Two-sided bounds for a Dirac particle in the Pöschl–Teller well

In the continuum in two dimensions (ħ = c = 1, unit mass), the radial Dirac equations are G′ + κG/r = (1 + E − V)F and F′ − κF/r = (1 − E + V)G, with V = −1.2 sech²(0.5r). Bound the lowest level above −1 for κ = −1/2, κ = −3/2 and κ = 1/2. Errors are relative to the binding energy 1 − E.

Bounds are rounded outwards (lower ones down, upper ones up). Errors come from the printed numbers.

Eliminating F shows that Q = ∫[(G′ + κG/r)²/(1 + E − V) + (1 − E + V)G²] dr vanishes on an eigenfunction. Its denominator is positive for E > −1, as V ≤ 0. Completing the square with any guess y(r) for −F/G gives Q ≥ ∫(1 + y²)(L − E)G² dr, where L = V + (1 − y² + y′ − 2κy/r)/(1 + y²). So E ≥ inf L. Since Q falls as E rises, any G with Q < 0 at a trial energy under 1 puts a level below it (Talman's minimax). Averages are taken in G². From a simple start, and with coefficients from convex optimization, each step adds the term that does best and can be rounded and proved in interval arithmetic, with near ties going to the shorter formula. A few of the others, picked by rank, are compared with it, using unrounded and uncertified optima. The tables give L at a few radii, the lower bound's error, and the time to round and prove it. Errors are measured from the middle of a validated node count's interval.

Take κ = −1/2.
1. With y = 0.3, L = V + (0.91 + 0.3/r)/1.09 ≥ 0.151, tightest at r ≈ 0.83.
2. Adding r/(25 + r²) removes 90% of the error. That gain would be 98% as large with r e^(−0.2r) and 41% with e^(−0.2r). With y = 0.02 + 6.9r/(25 + r²), y′ + y/r = 0.02/r + 345/(25 + r²)² and L ≥ 0.387, tightest at r ≈ 0.67.
3. Adding r/√(25 + r²) removes 95% of the error. That gain would be 77% as large with e^(−0.2r) and 22% with 1/(0.5 + r). The constant drops out. With y = 10.9r/(25 + r²) − 0.642r/√(25 + r²), y′ + y/r = 545/(25 + r²)² − 0.642(50 + r²)/(25 + r²)^(3/2) and L ≥ 0.4127, tightest at r ≈ 0.94.
A node count gives 0.414179 < E < 0.414180.
step | L(0.1) | L(0.54) | L(1.1) | L(2) | L(4) | error | time
1 | 2.390 | 0.228 | 0.186 | 0.469 | 0.819 | 45% | 20 ms
2 | 0.548 | 0.390 | 0.401 | 0.439 | 0.408 | 4.6% | 90 ms
3 | 0.4151 | 0.4137 | 0.4129 | 0.4162 | 0.4185 | 0.25% | 0.2 s
G = √r e^(−0.74r) has ⟨V⟩ ≈ −0.80414 and ⟨0.74²/(1.446 − V)⟩ ≈ 0.24909, whose sum is below −0.554, so E ≤ 0.446 (5.4%). G = √r e^(−1.11√(r² + 1.44)) has ⟨V⟩ ≈ −0.8469552 and ⟨(1.11r/√(1.44 + r²))²/(1.4145 − V)⟩ ≈ 0.2614520, whose sum is below −0.5855, so E ≤ 0.4145 (0.055%). The Schrödinger equation gives about 0.41891, rest mass included, which these bounds exclude even without the node count.

Take κ = −3/2.
1. With y = 0.4, L = V + (0.84 + 1.2/r)/1.16 ≥ 0.697, tightest at r ≈ 1.5.
2. Adding r e^(−0.2r) removes 64% of the error. That gain would be 93% as large with r/(25 + r²). With y = 0.08 + 0.224r e^(−0.2r), y′ + 3y/r = 0.24/r + 0.0448(20 − r)e^(−0.2r) and L ≥ 0.782, tightest at r ≈ 1.3 and 7.2.
3. Adding r e^(−0.1r) removes 70% of the error. That gain would be 98% as large with r/(100 + r²). The constant drops out. With y = 0.47r e^(−0.2r) − 0.135r e^(−0.1r), y′ + 3y/r = 0.094(20 − r)e^(−0.2r) + 0.0135(r − 40)e^(−0.1r) and L ≥ 0.816, tightest at r ≈ 1.6 and 4.7.
A node count gives 0.830668 < E < 0.830669.
step | L(0.6) | L(1.2) | L(2.1) | L(3.3) | L(6) | error | time
1 | 1.350 | 0.732 | 0.750 | 0.873 | 0.885 | 79% | 20 ms
2 | 0.952 | 0.785 | 0.827 | 0.862 | 0.793 | 29% | 90 ms
3 | 0.927 | 0.830 | 0.823 | 0.829 | 0.831 | 8.7% | 0.2 s
G = r^(3/2) e^(−0.86r) has ⟨V⟩ ≈ −0.487123 and ⟨0.86²/(1.8367 − V)⟩ ≈ 0.323819, whose sum is below −0.1633, so E ≤ 0.8367 (3.6%). G = r^(3/2) e^(−1.06√(r² + 1.44)) has ⟨V⟩ ≈ −0.5166699 and ⟨(1.06r/√(1.44 + r²))²/(1.8316 − V)⟩ ≈ 0.3482605, whose sum is below −0.1684, so E ≤ 0.8316 (0.55%).

Take κ = 1/2.
1. With y = −0.7/r + 0.3, y′ − y/r = 1.4/r² − 0.3/r and L ≥ 0.64, tightest at r ≈ 1.5.
2. Adding r e^(−0.2r) removes 84% of the error. That gain would be 98% as large with e^(−r). The constant drops out. With y = −0.678/r + 0.243r e^(−0.2r), y′ − y/r = 1.356/r² − 0.0486r e^(−0.2r) and L ≥ 0.748, tightest at r ≈ 0 and 1.3.
3. Adding r/(5 + r) removes 40% of the error. That gain would be 74% as large with r/√(25 + r²). With y = −0.676/r + 0.33r e^(−0.2r) − 0.344r/(5 + r), y′ − y/r = 1.352/r² − 0.066r e^(−0.2r) + 0.344r/(5 + r)² and L ≥ 0.756, tightest at r ≈ 1.7 and 4.9.
A node count gives 0.768242 < E < 0.768243.
step | L(0.3) | L(0.95) | L(1.8) | L(3) | L(5) | error | time
1 | 1.051 | 0.752 | 0.663 | 0.830 | 0.914 | 55% | 50 ms
2 | 0.766 | 0.755 | 0.761 | 0.793 | 0.759 | 8.7% | 0.1 s
3 | 0.784 | 0.783 | 0.757 | 0.770 | 0.757 | 5.3% | 0.2 s
G = r^(3/2) e^(−0.92r) has ⟨V⟩ ≈ −0.525883 and ⟨(2/r − 0.92)²/(1.7771 − V)⟩ ≈ 0.302979, whose sum is below −0.2229, so E ≤ 0.7771 (3.8%). G = r^(3/2) e^(−1.09√(r² + 1)) has ⟨V⟩ ≈ −0.5504013 and ⟨(2/r − 1.09r/√(1 + r²))²/(1.76898 − V)⟩ ≈ 0.3193729, whose sum is below −0.23102, so E ≤ 0.76898 (0.32%).

Without the node counts, the best bounds above put E(−3/2) − E(−1/2) between 0.401 and 0.419, and E(1/2) − E(−3/2) between −0.076 and −0.047, which fixes the sign of this spin–orbit splitting.